An electron and a repulsive charge in a spherical cavity: hypervirial bounds

In effective atomic units, H = −½∇² + 1/r acts in the 3D continuum region r < 3, with ψ = 0 at r = 3. Use moments of the density to locate E, the lowest level with ℓ = 1, and its force on the wall at r = R = 3, meaning −∂E/∂R at fixed potential. Levels are counted within that sector.

Bounds, including intermediate ones, are rounded outwards (lower ones down, upper ones up), and the e at which the search starts is rounded down. Gaps come from the printed numbers.

With r = 3x and e = 18E, u = r × (radial function) obeys −u″ + Qu = eu, where Q = 2/x² + 6/x. Let ∫u² dx = 1 and w = u′(1)². For g(0) = 0, the commutator with g∂ + ∂g gives ⟨Dg⟩ = g(1)w, where Dg = ½g‴ + 2(e − Q)g′ − Q′g. So
  g = x: w = 2e − 6⟨1/x⟩
  g = x²: w = 4e⟨x⟩ − 4⟨1/x⟩ − 18
  g = x³: w = 6e⟨x²⟩ − 5 − 30⟨x⟩
  g = x⁴: w = 8e⟨x³⟩ − 42⟨x²⟩
  g = x⁵: w = 10e⟨x⁴⟩ + 14⟨x²⟩ − 54⟨x³⟩
  g = x⁶: w = 12e⟨x⁵⟩ + 40⟨x³⟩ − 66⟨x⁴⟩
  g = x⁷: w = 14e⟨x⁶⟩ + 81⟨x⁴⟩ − 78⟨x⁵⟩
  g = x⁸: w = 16e⟨x⁷⟩ + 140⟨x⁵⟩ − 90⟨x⁶⟩
If Dg > 0 inside and g(1) ≤ 0, the two sides have opposite signs, so no level has that e. Dg is linear in e, so checking two energies excludes all between. The windows below are placed knowing the levels, from local-energy bounds.

Since 1/r ≥ 1/3, and the lowest level without it is at least 1.121, E ≥ 1.454. The search therefore starts at e = 26.

g = 3x − 21x² + 83x³ − 156x⁴ + 130x⁵ − 39x⁶ has g(1) = 0 and
  x·Dg = e(6x − 84x² + 498x³ − 1248x⁴ + 1300x⁵ − 468x⁶) + 66 − 37x − 2490x² + 8372x³ − 8580x⁴ + 2574x⁵.
At e = 26 that is 66 + 119x − 4674x² + 21320x³ − 41028x⁴ + 36374x⁵ − 12168x⁶, which stays above 2.1 on 0 < x < 1, coming closest near x = 0.36.
At e = 27 that is 66 + 125x − 4758x² + 21818x³ − 42276x⁴ + 37674x⁵ − 12636x⁶, which stays above 0.24 on 0 < x < 1, coming closest near x = 0.68.
This excludes 26 ≤ e ≤ 27.

g = 9x − 82x² + 353x³ − 803x⁴ + 954x⁵ − 558x⁶ + 127x⁷ has g(1) = 0 and
  x·Dg = e(18x − 328x² + 2118x³ − 6424x⁴ + 9540x⁵ − 6696x⁶ + 1778x⁷) + 274 − 289x − 10590x² + 47082x³ − 73836x⁴ + 47115x⁵ − 9906x⁶.
At e = 27 that is 274 + 197x − 19446x² + 104268x³ − 247284x⁴ + 304695x⁵ − 190698x⁶ + 48006x⁷, which stays above 0.87 on 0 < x < 1, coming closest near x = 0.37.
At e = 28 that is 274 + 215x − 19774x² + 106386x³ − 253708x⁴ + 314235x⁵ − 197394x⁶ + 49784x⁷, which stays above 0.19 on 0 < x < 1, coming closest near x = 0.37.
This excludes 27 ≤ e ≤ 28.

g = 3x − 55x² + 439x³ − 1988x⁴ + 4733x⁵ − 5860x⁶ + 3588x⁷ − 860x⁸ has g(1) = 0 and
  x·Dg = e(6x − 220x² + 2634x³ − 15904x⁴ + 47330x⁵ − 70320x⁶ + 50232x⁷ − 13760x⁸) + 202 − 1205x − 13170x² + 149758x³ − 489982x⁴ + 677388x⁵ − 400264x⁶ + 77400x⁷.
At e = 37 that is 202 − 983x − 21310x² + 247216x³ − 1078430x⁴ + 2428598x⁵ − 3002104x⁶ + 1935984x⁷ − 509120x⁸, which stays above 0.22 on 0 < x < 1, coming closest near x = 0.59.
At e = 52 that is 202 − 893x − 24610x² + 286726x³ − 1316990x⁴ + 3138548x⁵ − 4056904x⁶ + 2689464x⁷ − 715520x⁸, which stays above 0.36 on 0 < x < 1, coming closest near x = 0.37.
This excludes 37 ≤ e ≤ 52.

Local-energy bounds show that the lowest level is the only one between e = 28 and 37, with the next Δ ≈ 42.5 higher. For each degree of g, linear programs extend chains of excluded windows inwards from those two values until the steps become small, each aimed part of the way to the known level and checked exactly. On what is left, any g with g(1) = 1 puts w between the extremes of Dg.
degree | new windows | e ≥ | e ≤ | gap/Δ | w ≥ | w ≤ | seconds
4 | 0 | 28.0 | 37.0 | 0.21 | 43 | 64 | 0.06
6 | 0 | 28.0 | 37.0 | 0.21 | 45 | 63 | 0.08
8 | 12 | 30.2 | 31.7 | 0.035 | 50.1 | 52.8 | 0.3
10 | 11 | 30.92 | 31.04 | 0.0028 | 51.35 | 51.58 | 0.4
12 | 14 | 30.9638 | 30.9730 | 2.2e-4 | 51.437 | 51.456 | 0.5
14 | 16 | 30.96921 | 30.96949 | 6.6e-6 | 51.44863 | 51.44942 | 0.7
The best of these give 1.720511 ≤ E ≤ 1.720528, and the force w/(2R³) = w/54 lies between 0.952752 and 0.952768.

The eigenfunction has e ≈ 30.969, ⟨1/x⟩ ≈ 1.7482, ⟨x⟩ ≈ 0.61708 and ⟨x²⟩ ≈ 0.40342 (uncertified), so the first relation reads w ≈ 61.938 − 10.489 ≈ 51.4.